Counting the levels of a Song–Lin-type potential for charmonium

In the continuum in three dimensions, H = −0.625∇² + V(r), in GeV and GeV⁻¹, for two quarks of mass 1.6, with V(r) = −0.6/√r + 0.5√r. For E = 1.7, 1.5 and 1.2, limit the number N(ℓ) of levels below E with angular momentum ℓ, and the total Σ(2ℓ + 1)N(ℓ).

Limits and their constants are rounded outwards to the digits shown (lower ones down, upper ones up), before being turned into whole counts. The tables' limits and the percentages come from the printed numbers.

In t = ln r, N(ℓ) counts the levels of −d²/dt² − q below −λ², where λ = ℓ + ½ and q = r²(E − V)/0.625. At E = 1.7, q = 0.16(6r^(3/2) + 17r² − 5r^(5/2)), which peaks at r ≈ 8.8 and vanishes at 13.9. As q ≤ 51.92 ≤ 7.5², only ℓ ≤ 6 can count (Hardy). Each nodal interval needs its own share of ∫q₊^p dt, where q₊ = max(q, 0) (Bargmann for p = 1, otherwise Glaser–Martin–Grosse–Thirring):
∫q₊ dt ≈ 65.425, times 1/2, gives N ≤ 32.72/λ
∫q₊² dt ≈ 2294.5, times 3/16, gives N ≤ 430.3/λ³
∫q₊⁴ dt ≈ 4272900, times 945/8192, gives N ≤ 493000/λ⁷
∫√q₊ dt ≈ 14.006, times 2/π, gives N ≤ 8.92, as V is monotonic (Calogero–Cohn)
Solvable wells in t, with y ∝ r^b, give both limits. Morse's c + A(2y − y²) has ⌈(√A − √(λ² − c))/|b| − ½⌉ levels. A negative count means none. Interval arithmetic proves:
(a) Aimed at ℓ = 0, y = (r/8.8)^(3/2) allows q ≥ −2.63 + 54(2y − y²), so N ≥ ⌈4.398 − 2√(λ² + 2.63)/3⌉.
(b) Aimed at ℓ = 0, y = (r/8.8)^(5/4) allows q ≤ 52(2y − y²), so N ≤ ⌈5.269 − 4λ/5⌉.
The table has the three integral limits that depend on λ, which are to be rounded down, and the lettered ones, which are to be rounded up. Then come the range that all the limits prove, Calogero and Cohn's included, and the true N from a validated node count.
ℓ | p=1 | p=2 | p=4 | (a) | (b) | proved | N
0 | 65.5 | 3450 | 63200000 | 3.26 | 4.87 | 4–5 | 4
1 | 21.9 | 128 | 28900 | 2.92 | 4.07 | 3–5 | 4
2 | 13.1 | 27.6 | 808 | 2.41 | 3.27 | 3–4 | 3
3 | 9.35 | 10.1 | 76.7 | 1.82 | 2.47 | 2–3 | 2
4 | 7.28 | 4.73 | 13.2 | 1.20 | 1.67 | 2 | 2
5 | 5.95 | 2.59 | 3.24 | 0.57 | 0.87 | 1 | 1
6 | 5.04 | 1.57 | 1.01 | −0.07 | 0.07 | 0–1 | 0
The total, 74, is bracketed by 4 + 9 + 15 + 14 + 18 + 11 = 71 and 5 + 15 + 20 + 21 + 18 + 11 + 13 = 103. For ℓ ≤ 6, Bargmann alone allows 439, and all the integrals 199. Numerically, as λ rises from ½, N drops at λ ≈ 1.626, 3.268, 4.866 and 6.432. These have Σλ ≈ 16.192 and Σλ³ ≈ 420.51, which are 49% and 98% of their Lieb–Thirring limits, 32.72 and 430.3.

At E = 1.5, q = 0.96r^(3/2) + 2.4r² − 0.8r^(5/2), which peaks at r ≈ 7.1 and vanishes at 11.3. As q ≤ 31.69 ≤ 6.5², only ℓ ≤ 5 can count. The integrals are about 40.184, 859.62, 596200 and 11.025, so N ≤ 20.10/λ, 161.2/λ³, 68780/λ⁷ and 7.02.
(a) Aimed at ℓ = 0, y = (r/7.1)^(3/2) allows q ≥ −0.8 + 31(2y − y²), so N ≥ ⌈3.211 − 2√(λ² + 0.8)/3⌉.
(b) Aimed at ℓ = 0, y = (r/7.1)^(5/4) allows q ≤ 32(2y − y²), so N ≤ ⌈4.026 − 4λ/5⌉.
ℓ | p=1 | p=2 | p=4 | (a) | (b) | proved | N
0 | 40.2 | 1290 | 8810000 | 2.52 | 3.63 | 3–4 | 3
1 | 13.4 | 47.8 | 4030 | 2.04 | 2.83 | 3 | 3
2 | 8.04 | 10.4 | 113 | 1.44 | 2.03 | 2–3 | 2
3 | 5.75 | 3.76 | 10.7 | 0.80 | 1.23 | 1–2 | 1
4 | 4.47 | 1.77 | 1.85 | 0.15 | 0.43 | 1 | 1
5 | 3.66 | 0.97 | 0.46 | −0.51 | −0.37 | 0 | 0
The total, 38, is bracketed by 3 + 9 + 10 + 7 + 9 = 38 and 4 + 9 + 15 + 14 + 9 = 51.

At E = 1.2, q = 0.16(6r^(3/2) + 12r² − 5r^(5/2)), which peaks at r ≈ 5.0 and vanishes at 7.98. As q ≤ 14.02 ≤ 4.5², only ℓ ≤ 3 can count. The integrals are about 17.996, 170.02, 23043 and 7.4411, so N ≤ 8.998/λ, 31.88/λ³, 2659/λ⁷ and 4.74.
(a) Aimed at ℓ = 0, y = (r/5)^(3/2) allows q ≥ −0.35 + 14(2y − y²), so N ≥ ⌈1.994 − 2√(λ² + 0.35)/3⌉.
(b) Aimed at ℓ = 0, y = (r/5)^(5/4) allows q ≤ 0.02 + 14(2y − y²), so N ≤ ⌈2.494 − 4√(λ² − 0.02)/5⌉.
ℓ | p=1 | p=2 | p=4 | (a) | (b) | proved | N
0 | 17.996 | 256 | 341000 | 1.47 | 2.12 | 2–3 | 2
1 | 5.999 | 9.45 | 156 | 0.91 | 1.30 | 1–2 | 1
2 | 3.60 | 2.05 | 4.36 | 0.28 | 0.50 | 1 | 1
3 | 2.58 | 0.75 | 0.42 | −0.38 | −0.30 | 0 | 0
The total, 10, is bracketed by 2 + 3 + 5 = 10 and 3 + 6 + 5 = 14.